Sharing the field among bonds: the XYZ model in a field on a graph of five sites and five bonds

Each site has a spin ½ with Pauli matrices X, Y, Z, and a string is a product of these. Enclose the lowest eigenvalue E₀ of
  (a) H = −5X₁X₂ − Z₁Z₂ − 4X₁X₃ − 2Y₁Y₃ + Z₁Z₃ − 4X₂X₃ − 2Y₂Y₃ + Z₂Z₃ − 3X₃X₄ − Y₃Y₄ − 4X₄X₅ − Y₄Y₅ − Z₄Z₅ − 8Z₁ − 8Z₂ − 8Z₃ − 8Z₄ − 8Z₅
  (b) H = −3X₁X₂ − 2Y₁Y₂ − Z₁Z₂ − 3X₁X₃ − Y₁Y₃ − Z₁Z₃ − 4X₂X₃ − Z₂Z₃ − 5X₃X₄ − 2Y₃Y₄ − 5X₄X₅ − 2Y₄Y₅ − 6Z₁ − 2Z₂ − 2Z₃ − 6Z₄ − 3Z₅
  (c) H = −3X₁X₂ − Y₁Y₂ + Z₁Z₂ − 5X₁X₃ − Y₁Y₃ + 2Z₁Z₃ − 5X₂X₃ − Y₂Y₃ + 2Z₂Z₃ − 5X₃X₄ − 2Y₃Y₄ − 4X₄X₅ − 2Y₄Y₅ − 8Z₁ − 8Z₂ − 3Z₃ − 3Z₄ − 8Z₅

Bounds are rounded outwards (lower ones down, upper ones up). Percentages come from the rounded numbers as printed.

(a) Giving each term its own lowest eigenvalue, E₀ ≥ −70. On one bond, ZZ = q = ±1 is conserved, so YY = −qXX and the second Z is q times the first. That leaves two anticommuting strings, so xXX + yYY + zZZ with fields −b and −b′ has the lowest level qz − √((x − qy)² + (b + qb′)²), listed below for q = 1 and then −1. Each site's field may be divided among its bonds so as to raise the total. Split H into the left sides of
  −5X₁X₂ − Z₁Z₂ − (7/2)Z₁ − (7/2)Z₂ ≥ min(−1 − √(5² + 7²), 1 − √(5² + 0²)) = −1 − √74
  −4X₁X₃ − 2Y₁Y₃ + Z₁Z₃ − (9/2)Z₁ − (7/2)Z₃ ≥ min(1 − √(2² + 8²), −1 − √(6² + 1²)) = 1 − 2√17
  −4X₂X₃ − 2Y₂Y₃ + Z₂Z₃ − (9/2)Z₂ − (7/2)Z₃ ≥ 1 − 2√17
  −3X₃X₄ − Y₃Y₄ − Z₃ − 6Z₄ ≥ min(−√(2² + 7²), −√(4² + 5²)) = −√53
  −4X₄X₅ − Y₄Y₅ − Z₄Z₅ − 2Z₄ − 8Z₅ ≥ min(−1 − √(3² + 10²), 1 − √(5² + 6²)) = −1 − √109
So E₀ ≥ −4√17 − √53 − √74 − √109 ≥ −42.8152.

For an upper bound, take these blocks side by side (unnormalized, with Z = 1 on ↑):
  7|↑↑↑⟩ + |↑↓↓⟩ + |↓↑↓⟩ + 2|↓↓↑⟩ on sites 1, 2 and 3, with ⟨Z₁⟩ = ⟨Z₂⟩ = ⟨Z₁Z₃⟩ = ⟨Z₂Z₃⟩ = 9/11, ⟨X₃⟩ = ⟨Y₃⟩ = 0, ⟨Z₃⟩ = ⟨Z₁Z₂⟩ = 51/55, ⟨X₁X₂⟩ = 6/11, ⟨X₁X₃⟩ = ⟨X₂X₃⟩ = 18/55, ⟨Y₁Y₃⟩ = ⟨Y₂Y₃⟩ = −2/11
  7|↑↑⟩ + |↓↓⟩ on sites 4 and 5, with ⟨X₄⟩ = ⟨Y₄⟩ = 0, ⟨Z₄⟩ = ⟨Z₅⟩ = 24/25, ⟨X₄X₅⟩ = 7/25, ⟨Y₄Y₅⟩ = −7/25, ⟨Z₄Z₅⟩ = 1
A term's mean is the product of its parts' means in the blocks. This gives ⟨H⟩ = −5·(6/11) − 51/55 − 4·(18/55) − 2·(−2/11) + 9/11 − 4·(18/55) − 2·(−2/11) + 9/11 − 4·(7/25) + 7/25 − 1 − 8·(9/11) − 8·(9/11) − 8·(51/55) − 8·(24/25) − 8·(24/25) = −2289/55 ≤ −41.6181.

Hence −42.8152 ≤ E₀ ≤ −41.6181, a gap of 2.9% of the trial energy's depth below the spectrum's mean (at 0). Numerically (uncertified) E₀ ≈ −42.0202, so the lower bound has 66% of the slack.

(b) Term by term, E₀ ≥ −49. Split H into the left sides of
  −3X₁X₂ − 2Y₁Y₂ − Z₁Z₂ − (9/2)Z₁ ≥ min(−1 − √(1² + (9/2)²), 1 − √(5² + (9/2)²)) = 1 − √181/2
  −3X₁X₃ − Y₁Y₃ − Z₁Z₃ − (3/2)Z₁ ≥ min(−1 − √(2² + (3/2)²), 1 − √(4² + (3/2)²)) = −7/2
  −4X₂X₃ − Z₂Z₃ − 2Z₂ + Z₃ ≥ min(−1 − √(4² + 1²), 1 − √(4² + 3²)) = −1 − √17
  −5X₃X₄ − 2Y₃Y₄ − 3Z₃ − 3Z₄ ≥ min(−√(3² + 6²), −√(7² + 0²)) = −7
  −5X₄X₅ − 2Y₄Y₅ − 3Z₄ − 3Z₅ ≥ −7
So E₀ ≥ −35/2 − √17 − √181/2 ≥ −28.3500.

For an upper bound, take these blocks side by side:
  3|↑⟩ − |↓⟩ on site 1, with ⟨X₁⟩ = −3/5, ⟨Y₁⟩ = 0, ⟨Z₁⟩ = 4/5
  6|↑↑⟩ − 4|↑↓⟩ − 3|↓↑⟩ + 3|↓↓⟩ on sites 2 and 3, with ⟨X₂⟩ = −6/7, ⟨Y₂⟩ = ⟨Y₃⟩ = 0, ⟨Z₂⟩ = 17/35, ⟨X₃⟩ = −33/35, ⟨Z₃⟩ = ⟨Z₂Z₃⟩ = 2/7, ⟨X₂X₃⟩ = 6/7
  4|↑↑⟩ − 2|↑↓⟩ − 2|↓↑⟩ + |↓↓⟩ on sites 4 and 5, with ⟨X₄⟩ = −4/5, ⟨Y₄⟩ = ⟨Y₄Y₅⟩ = 0, ⟨Z₄⟩ = ⟨Z₅⟩ = 3/5, ⟨X₄X₅⟩ = 16/25
This gives ⟨H⟩ = −3·(−3/5)·(−6/7) − (4/5)·(17/35) − 3·(−3/5)·(−33/35) − (4/5)·(2/7) − 4·(6/7) − 2/7 − 5·(−33/35)·(−4/5) − 5·(16/25) − 6·(4/5) − 2·(17/35) − 2·(2/7) − 6·(3/5) − 3·(3/5) = −184/7 ≤ −26.2857.

Hence −28.3500 ≤ E₀ ≤ −26.2857, a gap of 7.9% of the trial energy's depth below the spectrum's mean (at 0). Numerically E₀ ≈ −26.5100, so the lower bound has 89% of the slack.

(c) Term by term, E₀ ≥ −64. Split H into the left sides of
  −3X₁X₂ − Y₁Y₂ + Z₁Z₂ − (5/2)Z₁ − 3Z₂ ≥ min(1 − √(2² + (11/2)²), −1 − √(4² + (1/2)²)) = −1 − √65/2
  −5X₁X₃ − Y₁Y₃ + 2Z₁Z₃ − (11/2)Z₁ − (5/2)Z₃ ≥ min(2 − √(4² + 8²), −2 − √(6² + 3²)) = −2 − 3√5
  −5X₂X₃ − Y₂Y₃ + 2Z₂Z₃ − 5Z₂ − 2Z₃ ≥ min(2 − √(4² + 7²), −2 − √(6² + 3²)) = −2 − 3√5
  −5X₃X₄ − 2Y₃Y₄ + (3/2)Z₃ − 2Z₄ ≥ min(−√(3² + (1/2)²), −√(7² + (7/2)²)) = −7√5/2
  −4X₄X₅ − 2Y₄Y₅ − Z₄ − 8Z₅ ≥ min(−√(2² + 9²), −√(6² + 7²)) = −√85
So E₀ ≥ −5 − 19√5/2 − √65/2 − √85 ≥ −39.4934.

For an upper bound, start from the state with Z₁ = Z₂ = X₃X₄ = Y₃Y₄ = Z₅ = 1. With c = cos θ and s = sin θ, U = exp(iθG/2) has U†PU = cP + i·sPG if P anticommutes with G. Apply U in turn for
  G = Y₁X₃, c₁ = 15/17, s₁ = −8/17
  G = X₃Y₄, c₂ = 4/5, s₂ = 3/5
  G = Y₂X₃, c₃ = 4/5, s₃ = −3/5
Only products of the fixed strings have nonzero means in the starting state, so ⟨X₁X₂⟩ = s₁s₃ = 24/85, ⟨Y₁Y₂⟩ = ⟨X₄X₅⟩ = ⟨Y₄Y₅⟩ = 0, ⟨Z₁Z₂⟩ = c₁c₃ = 12/17, ⟨X₁X₃⟩ = −s₁ = 8/17, ⟨Y₁Y₃⟩ = −s₁s₂c₃ = 96/425, ⟨Z₁Z₃⟩ = −s₂c₃ = −12/25, ⟨X₂X₃⟩ = −s₃ = 3/5, ⟨Y₂Y₃⟩ = −c₁s₂s₃ = 27/85, ⟨Z₂Z₃⟩ = −c₁s₂ = −9/17, ⟨X₃X₄⟩ = c₂ = 4/5, ⟨Y₃Y₄⟩ = c₁c₂c₃ = 48/85, ⟨Z₁⟩ = c₁ = 15/17, ⟨Z₂⟩ = c₃ = 4/5, ⟨Z₃⟩ = −c₁s₂c₃ = −36/85, ⟨Z₄⟩ = s₂ = 3/5, ⟨Z₅⟩ = 1. This gives ⟨H⟩ = −3·(24/85) + 12/17 − 5·(8/17) − 96/425 + 2·(−12/25) − 5·(3/5) − 27/85 + 2·(−9/17) − 5·(4/5) − 2·(48/85) − 8·(15/17) − 8·(4/5) − 3·(−36/85) − 3·(3/5) − 8 ≤ −35.1741.

Hence −39.4934 ≤ E₀ ≤ −35.1741, a gap of 12% of the trial energy's depth below the spectrum's mean (at 0). Numerically E₀ ≈ −36.1265, so the lower bound has 78% of the slack.